Casimir inequalities for a spin-½ Heisenberg strip with four sites and two triangles per cell

Each cell n ∈ ℤ has spins aₙ, bₙ, cₙ and dₙ of length ½ (ħ = 1), and

H = Σₙ [−4 (aₙ·bₙ + bₙ·dₙ + bₙ·cₙ + bₙ·bₙ₊₁) + 3 (aₙ·cₙ + cₙ·dₙ)].

Bound the ground-state energy per cell, e, in exact rationals by adding angular momenta.

Averaged over n, let x = ⟨aₙ·bₙ + bₙ·dₙ⟩/2, y = ⟨aₙ·cₙ + cₙ·dₙ⟩/2, z = ⟨bₙ·cₙ⟩ and u = ⟨bₙ·bₙ₊₁⟩, so that e = −8x + 6y − 4z − 4u. A block here is two groups of spins, with one coupling inside each and one between them. The pairs in a group of total length A add up to [A(A + 1) − Σs(s + 1)]/2, and groups of lengths A ≥ B have a scalar product in [−B(A + 1), AB]. A block's lowest level, averaged over its images under the lattice's symmetries, is a linear inequality on the means, and a linear program combines these.

Single bonds give x ≤ 1/4, y ≥ −3/4, z ≤ 1/4 and u ≤ 1/4, so e ≥ −2 − 9/2 − 1 − 1 = −17/2 = −8.5.

Blocks of three spins:
- With a₁ + c₁ of length 0 or 1, −2 b₁·(a₁ + c₁) + a₁·c₁ is at least 0 − 3/4 = −3/4 or −1 + 1/4 = −3/4, so −2x + y − 2z ≥ −3/4 (the last optimum had −7/4).
- c₁·(a₁ + d₁) ≥ −½×(1 + 1), so y ≥ −1/2 (was −3/4).
Then e = −4x + 2(−2x + y − 2z) + 4y − 4u ≥ −1 − 3/2 − 2 − 1 = −11/2 = −5.5. An optimal point is x = 1/4, y = −1/2, z = −1/8, u = 1/4. Such blocks of four, five or six gain nothing in x, y, z and u alone.

Bring in the uncoupled p = ⟨aₙ·dₙ⟩, which must cancel in the end:
- With a₁ + c₁ + d₁ of length ½ or 3/2, −3 b₁·(a₁ + c₁ + d₁) + a₁·c₁ + a₁·d₁ + c₁·d₁ is at least −3/4 − 3/4 = −3/2 or −9/4 + 3/4 = −3/2, so −6x + 2y − 3z + p ≥ −3/2.
- a₁·d₁ ≤ ½×½, so p ≤ 1/4.
Then e = (4/3)(−6x + 2y − 3z + p) + (10/3)y − 4u − (4/3)p ≥ −2 − 5/3 − 1 − 1/3 = −5. An optimal point is x = 1/8, y = −1/2, z = 0, u = 1/4, p = 1/4.

All two-group blocks of up to six among nine consecutive spins (ordered a₁, b₁, c₁, d₁, a₂, …), with 18 unknowns, stay at −5. The uncoupled p was picked with hindsight, by trying subsets of the means in this program's certificate.

From above, take products of blocks in which two groups at full length are coupled to their least total spin. The projection theorem gives the moments, and a bond between blocks has their product. Periods of 1 and 2 cells were searched.
- Single spins, repeated every cell: point a₁, b₁, d₁ up and c₁ down. Then x = 1/4, y = −1/4, z = −1/4 and u = 1/4, so e ≤ −7/2 = −3.5.
- Pairs, repeated every cell: couple c₁ with d₁ to a singlet, so that ⟨c₁·d₁⟩ = −3/4; point a₁, b₁ up. Then x = (1/4 + 0)/2 = 1/8, y = (−3/4 + 0)/2 = −3/8, z = 0 and u = 1/4, so e ≤ −17/4 = −4.25.
- Up to five spins, repeated every cell: couple a₁ + d₁ (spin 1) with c₁ to total spin ½, pointing up, so that, for example, ⟨a₁·c₁⟩ = −1/2, ⟨aᶻ₁⟩ = 1/3 and ⟨cᶻ₁⟩ = −1/6; point b₁ up. Then x = 1/6, y = −1/2, z = −1/12 and u = 1/4, so e ≤ −5.

The bounds meet: e = −5 exactly, and the last trial state is a ground state. Every ground state has y = −1/2, p = 1/4, u = 1/4 and −6x + 2y − 3z + p = −3/2.